Cluster expansion of a lattice gas on the tetragonal lattice of chains: how to share the energy among clusters

The infinite tetragonal lattice of chains consists of the integer points (x, y, z), with metric R² = 3x² + 3y² + z². Each site has an occupation n = 0 or 1, and H = Σ V nᵢnⱼ + Σ W nᵢnⱼnₖ − Σ μ nᵢ, counting each pair once, with couplings labelled by symmetry class. W acts on every image of the straight row (0,0,0), (0,0,1), (0,0,2) (1 per site).

class | R² | example | pairs per site
1 | 1 | (0,0,0) to (0,0,1) | 1
2 | 3 | (0,0,0) to (1,0,0) | 2
3 | 4 | (0,0,0) to (1,0,1), Δz = ±1 | 4

Bound the ground-state energy per site, E₀, for (V₁, V₂, V₃, W, μ) = (6, 1, 1, −1, 19), (5, 2, 1, −1, 10) and (4, 1, 1, −1, 2).

With spatial averages θ = ⟨n⟩, P = ⟨nᵢnⱼ⟩ and T = ⟨nᵢnⱼnₖ⟩, the energy per site is E = V₁P₁ + 2V₂P₂ + 4V₃P₃ + WT − μθ. If a cluster's energy ε averages to E over its symmetry images, then E₀ ≥ min ε. Equal shares divide each coefficient by the number of such terms in the cluster. Optimized shares, from a linear program, move weight between terms that are congruent under the lattice's symmetries. Consistent marginals also allow differences of congruent products that are not in H, which average to zero too. Every bound is checked exactly on all states. The clusters need not be nested, and a site's letter also stands for its value.

sites | cluster | terms in θ, P₁, P₂, P₃, T | states up to symmetry
7 | a (0,0,−1), b (0,−1,0), c (−1,0,0), d (0,0,0), e (1,0,0), f (0,1,0), g (0,0,1) | 7, 2, 4, 8, 1 | 36
8 | a (0,0,−1), b (1,0,−1), c (0,0,0), d (1,0,0), e (0,0,1), f (1,0,1), g (0,0,2), k (1,0,2) | 8, 6, 4, 6, 4 | 76
12 | a (0,0,0), b (1,0,0), c (0,1,0), d (1,1,0), e (0,0,1), f (1,0,1), g (0,1,1), k (1,1,1), l (0,0,2), m (1,0,2), o (0,1,2), p (1,1,2) | 12, 8, 12, 16, 4 | 378
14 | a (0,0,−2), b (0,0,−1), c (0,−1,0), d (−1,0,0), e (0,0,0), f (1,0,0), g (0,1,0), k (0,−1,1), l (−1,0,1), m (0,0,1), o (1,0,1), p (0,1,1), r (0,0,2), s (0,0,3) | 14, 9, 8, 16, 4 | 1812

The 7-site cluster can be checked by hand. The table below lists its states up to symmetry, with their sums of the terms in θ, P₁, P₂, P₃, T, and their energies.
For (6, 1, 1, −1, 19), equal shares for (θ, P₁, P₂, P₃, T) are (−19/7, 3, 1/2, 1/2, −1), which gives ε₁ ≥ −86/7. Adding −(9/7)(a + g) + (41/28)(b + c + e + f) − (23/7)d, which averages to 0, gives ε₁′ ≥ −9.
For (5, 2, 1, −1, 10), equal shares are (−10/7, 5/2, 1, 1/2, −1), which gives ε₂ ≥ −40/7. Adding −(5/21)(a + g) + (25/42)(b + c + e + f) − (40/21)d, which averages to 0, gives ε₂′ ≥ −10/3.
For (4, 1, 1, −1, 2), equal shares are (−2/7, 2, 1/2, 1/2, −1), which gives ε₃ ≥ −8/7. Adding −(1/21)(a + g) + (5/42)(b + c + e + f) − (8/21)d, which averages to 0, gives ε₃′ ≥ −2/3.

abcdefg | sums of its terms | 14ε₁ | 4ε₁′ | 14ε₂ | 6ε₂′ | 14ε₃ | 6ε₃′
0000000 | 0, 0, 0, 0, 0 | 0 | 0 | 0 | 0 | 0 | 0
0000001 | 1, 0, 0, 0, 0 | −38 | −16 | −20 | −10 | −4 | −2
0000010 | 1, 0, 0, 0, 0 | −38 | −5 | −20 | −5 | −4 | −1
0000011 | 2, 0, 0, 1, 0 | −69 | −19 | −33 | −12 | −1 | 0
0000110 | 2, 0, 0, 0, 0 | −76 | −10 | −40 | −10 | −8 | −2
0000111 | 3, 0, 0, 2, 0 | −100 | −22 | −46 | −14 | 2 | 2
0001000 | 1, 0, 0, 0, 0 | −38 | −24 | −20 | −20 | −4 | −4
0001001 | 2, 1, 0, 0, 0 | −34 | −28 | −5 | −15 | 20 | 6
0001010 | 2, 0, 1, 0, 0 | −69 | −27 | −26 | −19 | −1 | −2
0001011 | 3, 1, 1, 1, 0 | −58 | −29 | −4 | −11 | 30 | 11
0001110 | 3, 0, 2, 0, 0 | −100 | −30 | −32 | −18 | 2 | 0
0001111 | 4, 1, 2, 2, 0 | −82 | −30 | −3 | −7 | 40 | 16
0010100 | 2, 0, 0, 0, 0 | −76 | −10 | −40 | −10 | −8 | −2
0010101 | 3, 0, 0, 2, 0 | −100 | −22 | −46 | −14 | 2 | 2
0010110 | 3, 0, 0, 0, 0 | −114 | −15 | −60 | −15 | −12 | −3
0010111 | 4, 0, 0, 3, 0 | −131 | −25 | −59 | −16 | 5 | 4
0011100 | 3, 0, 2, 0, 0 | −100 | −30 | −32 | −18 | 2 | 0
0011101 | 4, 1, 2, 2, 0 | −82 | −30 | −3 | −7 | 40 | 16
0011110 | 4, 0, 3, 0, 0 | −131 | −33 | −38 | −17 | 5 | 2
0011111 | 5, 1, 3, 3, 0 | −106 | −31 | −2 | −3 | 50 | 21
0110110 | 4, 0, 0, 0, 0 | −152 | −20 | −80 | −20 | −16 | −4
0110111 | 5, 0, 0, 4, 0 | −162 | −28 | −72 | −18 | 8 | 6
0111110 | 5, 0, 4, 0, 0 | −162 | −36 | −44 | −16 | 8 | 4
0111111 | 6, 1, 4, 4, 0 | −130 | −32 | −1 | 1 | 60 | 26
1000001 | 2, 0, 0, 0, 0 | −76 | −32 | −40 | −20 | −8 | −4
1000011 | 3, 0, 0, 2, 0 | −100 | −33 | −46 | −19 | 2 | 1
1000111 | 4, 0, 0, 4, 0 | −124 | −34 | −52 | −18 | 12 | 6
1001001 | 3, 2, 0, 0, 1 | −44 | −36 | −4 | −16 | 30 | 10
1001011 | 4, 2, 1, 2, 1 | −61 | −35 | 4 | −9 | 47 | 18
1001111 | 5, 2, 2, 4, 1 | −78 | −34 | 12 | −2 | 64 | 26
1010101 | 4, 0, 0, 4, 0 | −124 | −34 | −52 | −18 | 12 | 6
1010111 | 5, 0, 0, 6, 0 | −148 | −35 | −58 | −17 | 22 | 11
1011101 | 5, 2, 2, 4, 1 | −78 | −34 | 12 | −2 | 64 | 26
1011111 | 6, 2, 3, 6, 1 | −95 | −33 | 20 | 5 | 81 | 34
1110111 | 6, 0, 0, 8, 0 | −172 | −36 | −64 | −16 | 32 | 16
1111111 | 7, 2, 4, 8, 1 | −112 | −32 | 28 | 12 | 98 | 42

For (6, 1, 1, −1, 19), take vacancies only at (0,0,0), with periods (0,0,2), (1,1,0), (1,−1,0) (4-site cell, space group P4/mmm). Its moments (θ, P₁, P₂, P₃, T) are (3/4, 1/2, 1/2, 1/2, 1/2), so E₀ ≤ −35/4. The table gives a lowest state of each cluster under equal shares, and its lower bounds. Gaps, in brackets, are relative to the ordering energy (a uniformly random configuration’s energy minus this one’s), −53/8 + 35/4 = 17/8. Consistent marginals gain nothing over optimized shares on these clusters.

sites | lowest state | equal | optimized
7 | 1110111 | −86/7 (166%) | −9 (12%)
8 | 11001111 | −113/12 (31%) | −35/4
12 | 111100001111 | −34/3 (122%) | −35/4
14 | 10110111101101 | −229/21 (101%) | −35/4

So E₀ = −35/4. On 7 sites equal shares pick 1110111, which, averaged over the cluster's symmetries, gives ⟨d⟩ = 0 but ⟨a⟩ = 1, although these are congruent.

For (5, 2, 1, −1, 10), take particles only where x + y + z ≡ 0 mod 2 (2-site cell, space group I4/mmm). Its moments are (1/2, 0, 0, 1/2, 0), so E₀ ≤ −3. Gaps, in brackets, are relative to the ordering energy, −15/8 + 3 = 9/8. Consistent marginals gain nothing over optimized shares on these clusters.

sites | lowest state | equal | optimized
7 | 0110110 | −40/7 (241%) | −10/3 (30%)
8 | 01100011 | −10/3 (30%) | −3
12 | 111100001111 | −4 (89%) | −3
14 | 10110111101101 | −310/63 (171%) | −3

So E₀ = −3. On 7 sites equal shares pick 0110110, which gives ⟨b⟩ = 1 but ⟨a⟩ = 0.

For (4, 1, 1, −1, 2), take particles only where 2x + 2y + z ≡ 0 mod 4 (4-site cell, space group I4/mmm). Its moments are (1/4, 0, 0, 0, 0), so E₀ ≤ −1/2. Gaps, in brackets, are relative to the ordering energy, 11/8 + 1/2 = 15/8. Consistent marginals gain nothing over optimized shares on these clusters. An entry “same” repeats the bound to its left.

sites | lowest state | equal | optimized
7 | 0110110 | −8/7 (34%) | −2/3 (8.9%)
8 | 00010001 | −1/2 | same
12 | 011000000110 | −2/3 (8.9%) | −1/2
14 | 01000001101101 | −6/7 (19%) | −1/2

So E₀ = −1/2.

The linear programs for the two largest clusters took 0.1 s on 12 sites and 0.9 s on 14 sites.